Shooting with a truncated series for a quadratic-plus-quartic potential in two dimensions

(a) A particle in two dimensions has H = −∇² + V with V = r⁴/2 + 2r² (ħ²/2m = 1). E₀ is its lowest energy. Enclose E₀ with a few terms of a Taylor series.
(b) E₀ is its lowest energy with angular momentum ℓ = 1. The rest is as in (a).
(c) E₀ is its lowest energy with angular momentum ℓ = 3. The rest is as in (a).

Bounds are rounded outwards (lower ones down, upper ones up). Gaps and percentages come from the rounded numbers as printed.

(a) The ground state has no node, so work among radial states. Here ∇²ψ = ψ″ + ψ′/r, with weight r.

Solve (H − E)Pφ = 0 by a series P = Σcₙrⁿ with c₀ = 1, and cut it off, leaving (H − E)Pφ = Rφ. If P > 0 and R ≥ 0, Barta's inequality gives E₀ ≥ E. If R ≤ 0 up to a first zero of P, then Pφ cut off there is a trial state, and E₀ ≤ E.

With E = 31/10 and φ = e^(−r²), n²cₙ = (4n − 71/10)cₙ₋₂ − 2cₙ₋₄ + (1/2)cₙ₋₆. So c₂ = (9/10)/4 = 9/40 and c₄ = (801/400 − 2)/16 = 1/6400. Stopping there,
  P = r⁴/6400 + 9r²/40 + 1 > 0
  R = r⁸/12800 + 359r⁶/3200 + 3369r⁴/64000 ≥ 0
so E₀ ≥ 31/10 = 3.1.

With E = 10/3 and φ = e^(−3r²/4), n²cₙ = (3n − 19/3)cₙ₋₂ − (1/4)cₙ₋₄ + (1/2)cₙ₋₆. So c₂ = (−1/3)/4 = −1/12 and c₄ = (−17/36 − 1/4)/16 = −13/288. Stopping there,
  P(3) = 1 − 3/4 − 117/32 < 0
  −R = 13r⁸/576 + 35r⁶/1152 + 5r⁴/864 ≥ 0 up to r = 3
so E₀ ≤ 10/3 < 3.334.

So 3.100 ≤ E₀ ≤ 3.334, a gap of 7.3% of the zero-point energy. Numerically (uncertified) E₀ ≈ 3.2130. On the same scale the lower bound misses it by 3.5%, and the upper by 3.8%.

(b) Writing ψ = re^(iθ)f(r) makes f a radial function in 4 dimensions, with ∇²f = f″ + 3f′/r and weight r³.

With E = 33/5 and φ = e^(−5r²/4), n(n + 2)cₙ = (5n − 33/5)cₙ₋₂ − (17/4)cₙ₋₄ + (1/2)cₙ₋₆. So c₂ = (17/5)/8 = 17/40 and c₄ = (1139/200 − 17/4)/24 = 289/4800. Stopping there,
  P = 289r⁴/4800 + 17r²/40 + 1 > 0
  R = 289r⁸/9600 − 833r⁶/19200 + 821r⁴/8000 = (289/9600)r⁴(r² − 49/68)² + 66811r⁴/768000 ≥ 0
so E₀ ≥ 33/5 = 6.6.

With E = 34/5 and φ = e^(−r²), n(n + 2)cₙ = (4n − 34/5)cₙ₋₂ − 2cₙ₋₄ + (1/2)cₙ₋₆. So c₂ = (6/5)/8 = 3/20, c₄ = (69/50 − 2)/24 = −31/1200 and c₆ = (−1333/3000 − 3/10 + 1/2)/48 = −733/144000. Stopping there,
  P(3) = 1 + 27/20 − 837/400 − 59373/16000 < 0
  −R = 733r¹⁰/288000 + 197r⁸/72000 + 193r⁶/120000 ≥ 0 up to r = 3
so E₀ ≤ 34/5 = 6.8.

So 6.600 ≤ E₀ ≤ 6.800, a gap of 3.0% of the height above the bottom of the well. Numerically (uncertified) E₀ ≈ 6.7231. On the same scale the lower bound misses it by 1.8%, and the upper by 1.1%.

(c) Writing ψ = r³e^(3iθ)f(r) makes f a radial function in 8 dimensions, with ∇²f = f″ + 7f′/r and weight r⁷.

With E = 14 and φ = e^(−5r²/4), n(n + 6)cₙ = (5n − 4)cₙ₋₂ − (17/4)cₙ₋₄ + (1/2)cₙ₋₆. So c₂ = 6/16 = 3/8 and c₄ = (6 − 17/4)/40 = 7/160. Stopping there,
  P = 7r⁴/160 + 3r²/8 + 1 > 0
  R = 7r⁸/320 + r⁶/640 + 7r⁴/160 ≥ 0
so E₀ ≥ 14.

With E = 44/3 and φ = e^(−r²), n(n + 6)cₙ = (4n − 20/3)cₙ₋₂ − 2cₙ₋₄ + (1/2)cₙ₋₆. So c₂ = (4/3)/16 = 1/12 and c₄ = (7/9 − 2)/40 = −11/360. Stopping there,
  P(4) = 1 + 4/3 − 352/45 < 0
  −R = 11r⁸/720 − 37r⁶/360 + 53r⁴/270 = (11/720)r⁴(r² − 37/11)² + 557r⁴/23760 ≥ 0 up to r = 4
so E₀ ≤ 44/3 < 14.67.

So 14.00 ≤ E₀ ≤ 14.67, a gap of 4.6% of the height above the bottom of the well. Numerically (uncertified) E₀ ≈ 14.451. On the same scale the lower bound misses it by 3.1%, and the upper by 1.5%.